Beyond T2 with three-electron density matrices: CTe, (10e, 8o)

The bond length is set to 1.89 Å. H is the Coulomb Hamiltonian of 10 electrons in the 8 natural orbitals of a ¹A₁ CASSCF/def2-TZVP (core potential on Te) solution, with 10 inner orbitals (5 a₁, 1 a₂, 2 b₁, 2 b₂) kept full. This finite model is defined by its integrals in double precision, and its lower bounds say nothing about the continuum.

Orbitals (C2v labels; main atomic weights):
1 (a₁): Te 5sσ
2 (a₁): σ; C 2s 78%, Te 5p 18%
3 (a₁): σ; C 2p 58%, Te 5p 35%
4 (b₁), 5 (b₂): π; Te 5p 69%, C 2p 30%
6 (b₁), 7 (b₂): π*; C 2p 69%, Te 5p 29%
8 (a₁): σ*; Te 5p 41%, C 2p 35%

The determinant Φ with occupations |22222000⟩ lies at −304.7437 hartree. E is H's lowest singlet eigenvalue, in millihartree (mEh) from there, and −E will be called the correlation energy. How much of the gap that the two-electron conditions leave do the four three-electron conditions close, and which of them matter?

Energy bounds are rounded outwards (lower ones down, upper ones up). The gaps and percentages that follow come from the printed numbers, except the last sentence's shares, which are rounded to add up to 100%.

⟨H⟩ is linear in the one- and two-electron density matrices (the moments), so its minimum under conditions that every state obeys is a lower bound, here certified in interval arithmetic. The minimizing moments are called the optimum. With annihilators a, occupations n = a†a and their total N, ⟨B†B⟩ ≥ 0 for any linear combination B of monomials aa (D), a†a† (Q) or a†a (G). For aaa (T1) or a†aa (T2), the three-electron terms cancel in ⟨B†B + BB†⟩ ≥ 0. The moments are spin-invariant, and obey the sum rules ⟨X(N − 10)⟩ = ⟨XS_z⟩ = 0 for X = 1 or a†a.

Full CI (328 ¹A₁ functions) gives a state Ψ with the leading weights |22222000⟩ 0.882, |22211110⟩ 0.024, |22202200⟩ 0.018, |22220020⟩ 0.018, |22112101⟩ 0.012, |22121011⟩ 0.012. Ψ proves E ≤ −121.9159 and is numerically exact, so a lower bound's gap to that is its own slack. With two-electron moments alone:
conditions | E ≥ | gap | gap over −E | seconds
DQG | −133.96 | 12.0441 | 9.9% | 0.4
DQG+T1 | −130.22 | 8.3041 | 6.8% | 1.0
DQG+T1+T2 | −123.017 | 1.1011 | 0.90% | 3.9

T1 and T2 each ask only that a sum of two squares be positive. With three-electron moments as further unknowns, each square can be held positive alone: ⟨B†B⟩ ≥ 0 for B of type aaa (D3) and a†a†a† (Q3), which add up to T1, and a†aa (E3) and a†a†a (F3), which add up to T2. The sum rules, now also with X = a†a†aa, tie the 120 electron triples to the 45 pairs. The unknowns grow from 352 to 4,488, and the new conditions are matrices of these sizes, by spatial symmetry.
operators | a₁ | a₂ | b₁ | b₂
D3, Q3, spin 1/2 | 52 | 32 | 42 | 42
D3, Q3, spin 3/2 | 12 | 16 | 14 | 14
E3, F3, spin 1/2 | 160 | 96 | 128 | 128
E3, F3, spin 3/2 | 64 | 48 | 56 | 56

Each line below adds some of them to DQG+T1+T2. An eigenvalue is the least value of a condition's mean square over B with coefficients of norm 1, and the last column has those below −10⁻⁵ of the conditions left out, at the optimum found. That optimum is uncertified. Its three-electron moments do not enter ⟨H⟩ and need not be unique, so one violated inequality can sometimes be mended at no cost, even where the whole condition cannot.
added | E ≥ | gap over −E | share of the DQG+T1+T2 gap closed | seconds | eigenvalues
D3 and Q3 | −123.016 | 0.90% | 0.1% | 104 | E3 −0.017, F3 −0.017
E3 | −122.576 | 0.54% | 40% | 107 | Q3 −0.0020, F3 −0.0032
F3 | −122.0783 | 0.13% | 85% | 123 | D3 −0.00026, Q3 −0.00004, E3 −0.0012
E3 and F3 | −122.0164 | 0.082% | 91% | 131 | Q3 −0.00004
all four | −122.0101 | 0.077% | 91% | 140 | –

With D3 and Q3, the optimum violates E3, for example on orbitals 1 [Te 5sσ], 2 [σ], 6, 7 [π*] and 8 [σ*]. Take B₁ = a†₂↓a₇↓a₇↑, B₂ = a†₂↓a₈↓a₈↑ and B₃ = a†₁↓a₆↓a₆↑.
rounded mean of | Ψ | optimum
B₁†B₁ = (1−n₂↓)n₇↑n₇↓ = n₇↑n₇↓ − n₂↓n₇↑n₇↓ | 0.00671 | 0.00641
B₂†B₂ = (1−n₂↓)n₈↑n₈↓ | 0.00136 | 0.00194
B₃†B₃ = (1−n₁↓)n₆↑n₆↓ | 0.00032 | 0.00035
B₁†B₂ = (1−n₂↓)a†₇↑a†₇↓a₈↓a₈↑ | 0.00173 | 0.00267
B₁†B₃ = a†₇↑a†₇↓a₂↓a†₁↓a₆↓a₆↑ = −a†₁↓a†₇↑a†₇↓a₆↓a₆↑a₂↓ | −0.00011 | −0.00087
B₂†B₃ = a†₈↑a†₈↓a₂↓a†₁↓a₆↓a₆↑ = −a†₁↓a†₈↑a†₈↓a₆↓a₆↑a₂↓ | −0.00018 | 0.00079
For B = B₁ − B₂ + 2B₃, the last column gives ⟨B†B⟩ = 0.00641 + 0.00194 + 4×0.00035 − 2×0.00267 − 4×0.00087 − 4×0.00079 = −0.00223, against 0.00617 in Ψ. T2 lets this pass, because the optimum's ⟨BB†⟩ is about 5.6, which makes up for it. Imposing this 3×3 block alone gains next to nothing.

With E3, the optimum violates F3, for example on orbitals 1 [Te 5sσ], 2 [σ] and 4 [π]. Take B₁ = a†₂↑a†₄↑a₂↓ and B₂ = a†₁↑a†₂↑a₄↓.
rounded mean of | Ψ | optimum
B₁†B₁ = (1−n₂↑)n₂↓(1−n₄↑) = n₂↓ − n₂↑n₂↓ − n₂↓n₄↑ + n₂↑n₂↓n₄↑ | 0.00022 | 0.00021
B₂†B₂ = (1−n₁↑)(1−n₂↑)n₄↓ | 0.00003 | 0.00000
B₁†B₂ = (1−n₂↑)a†₁↑a†₂↓a₄↓a₄↑ | −0.00001 | 0.00041
In the last column B₂ has a mean square of about zero, which by Cauchy–Schwarz leaves no room for such a cross term. For B = B₁ − B₂, ⟨B†B⟩ = 0.00021 + 0.00000 − 2×0.00041 = −0.00061, against 0.00027 in Ψ. T2 lets this pass, because the optimum's ⟨BB†⟩ is about 0.047, which makes up for it. Imposing this 2×2 block alone gains next to nothing.

The optima can be compared with Ψ. In this selection, n with no arrow counts both spins, and S is an orbital's spin.
rounded mean of | Ψ | all four | DQG+T1+T2 | DQG
n₁ | 1.997 | 1.997 | 1.997 | 1.995
n₂ | 1.971 | 1.971 | 1.970 | 1.960
n₃ | 1.951 | 1.951 | 1.950 | 1.936
n₄, n₅ | 1.914 | 1.913 | 1.911 | 1.898
n₆, n₇ | 0.102 | 0.103 | 0.106 | 0.128
n₈ | 0.049 | 0.050 | 0.051 | 0.058
a†₆↑a†₆↓a₄↓a₄↑ | −0.134 | −0.134 | −0.136 | −0.151
a†₈↑a†₈↓a₃↓a₃↑ | −0.079 | −0.079 | −0.081 | −0.087
a†₆↑a†₆↓a₂↓a₂↑ | −0.072 | −0.072 | −0.072 | −0.085
S₄·S₆ | −0.026 | −0.026 | −0.025 | −0.021
S₃·S₈ | −0.019 | −0.019 | −0.019 | −0.021

So −122.0101 ≤ E ≤ −121.9159. The three-electron conditions divide the gap by about 1.1011/0.0942 = 12, for 36 times the run time. What is left is the sum of the certificate's squares in Ψ. In the one found, before rounding, F3 holds 71%, E3 holds 20% and Q3 holds 9%.